Ground state of a quantum graph with three independent loops and four Dirichlet ends

The wires are AB, AC, AG, AJ, BD, CF, DE, DG, FH, FI, FL, IJ, IK, IL, JM, BO, CO, GO, LO of length 1. On each, the Hamiltonian is −d²/dx². At an end marked O, ψ = 0. At the vertices A to M, ψ is continuous and its outgoing slopes add up to zero. Bound the lowest level λ₁.

Bounds are rounded outwards (lower ones down, upper ones up), and the tabulated energies are rounded up. Gaps come from the printed bounds.

The total length is 19, and cutting DE, FH, IK or JM would isolate a part from O, so rearrangement onto an interval with one free end gives λ₁ ≥ π²/1444 ≥ 0.00683.

The torsion function w solves −w″ = 1. Its vertex values, named after the vertices, obey Σ(own − neighbour's)/ℓ = Σℓ/2, summed over a vertex's wires, of lengths ℓ:

4A − B − C − G − J = 2
−2A + 6B − 2D = 3
−2A + 6C − 2F = 3
−2B + 6D − 2E − 2G = 3
−2D + 2E = 1
−C + 4F − H − I − L = 2
−2A − 2D + 6G = 3
−2F + 2H = 1
−F + 4I − J − K − L = 2
−2A − 2I + 6J − 2M = 3
−2I + 2K = 1
−2F − 2I + 6L = 3
−2J + 2M = 1

So (A, B, C, D, E, F, G, H, I, J, K, L, M) = (223, 164, 182, 206, 227, 260, 164, 281, 289, 298, 310, 204, 319)/42.

wire | ℓ | w, with x from the first end | maximum | ∫w | ∫w²
AB | 1 | 223/42 − 19x/21 − x²/2 | 223/42 at A | 197/42 | 22.166
AC | 1 | 223/42 − 10x/21 − x²/2 | 223/42 at A | 103/21 | 24.137
AG | 1 | 223/42 − 19x/21 − x²/2 | 223/42 at A | 197/42 | 22.166
AJ | 1 | 223/42 + 16x/7 − x²/2 | 149/21 at J | 44/7 | 39.777
BD | 1 | 82/21 + 3x/2 − x²/2 | 103/21 at D | 4.488 | 20.228
CF | 1 | 13/3 + 33x/14 − x²/2 | 130/21 at F | 5.345 | 28.860
DE | 1 | 103/21 + x − x²/2 | 227/42 at E | 110/21 | 27.460
DG | 1 | 103/21 − x/2 − x²/2 | 103/21 at D | 4.488 | 20.228
FH | 1 | 130/21 + x − x²/2 | 281/42 at H | 137/21 | 42.582
FI | 1 | 130/21 + 25x/21 − x²/2 | 289/42 at I | 139/21 | 43.853
FL | 1 | 130/21 − 5x/6 − x²/2 | 130/21 at F | 157/28 | 31.590
IJ | 1 | 289/42 + 5x/7 − x²/2 | 7.136 at x = 5/7 | 99/14 | 50.010
IK | 1 | 289/42 + x − x²/2 | 155/21 at K | 101/14 | 52.068
IL | 1 | 289/42 − 32x/21 − x²/2 | 289/42 at I | 125/21 | 35.774
JM | 1 | 149/21 + x − x²/2 | 319/42 at M | 52/7 | 55.206
BO | 1 | 82/21 − 143x/42 − x²/2 | 82/21 at B | 57/28 | 5.416
CO | 1 | 13/3 − 23x/6 − x²/2 | 13/3 at C | 9/4 | 6.629
GO | 1 | 82/21 − 143x/42 − x²/2 | 82/21 at G | 57/28 | 5.416
LO | 1 | 34/7 − 61x/14 − x²/2 | 34/7 at L | 2.512 | 8.277

For a positive function, the least value of −w″/w is a lower bound (Barta), so λ₁ ≥ 1/max w ≥ 0.1316. As a trial state, w gives λ₁ ≤ ∫w/∫w² ≈ 95.38/541.8, at most 0.1761.

Grounding one more vertex (ψ = 0 there) gives a lowest level of at most λ₂. The new torsion function peaks at 4.771 for A, 6.413 for B, 38/7 for C, 6.620 for D, 6.996 for E, 9/2 for F, 6.413 for G, 6.149 for H, 4.284 for I, 103/26 for J, 5.351 for K, 31/6 for L and 199/38 for M. With J grounded it has A = 30/13, B = 125/52, C = 63/26, D = 177/52, E = 203/52, F = 45/13, G = 125/52, H = 103/26, I = 297/104, K = 349/104, L = 271/104, M = 1/2 and peaks at H, so Barta gives λ₂ ≥ 0.252.

With more digits, the energy of w is 95.381/541.84 ≈ 0.17603, and its variance is 19/541.84 − 0.17603² ≈ 0.00408. Temple's bound is 0.17603 − 0.00408/(0.252 − 0.17603), so λ₁ ≥ 0.1223, no better than Barta's 0.1316. Each further step solves −v″ = w and replaces w by v. The table gives its energy and variance, and Temple's bound both with λ₂ ≥ 0.252 and with λ₂ ≥ 0.427, which an exact count of levels proves.

step | upper | variance | lower, with 0.252 | with 0.427 | smaller gap/upper | time so far
1 | 0.17604 | 0.00408 | 0.1223 | 0.1597 | 9.3% | <1 ms
2 | 0.17307 | 0.0001153 | 0.17160 | 0.17261 | 0.27% | 3 ms
3 | 0.172732 | 1.63×10⁻⁵ | 0.172526 | 0.172667 | 0.038% | 6 ms
4 | 0.1726791 | 2.6×10⁻⁶ | 0.172646 | 0.172668 | 0.0064% | 9 ms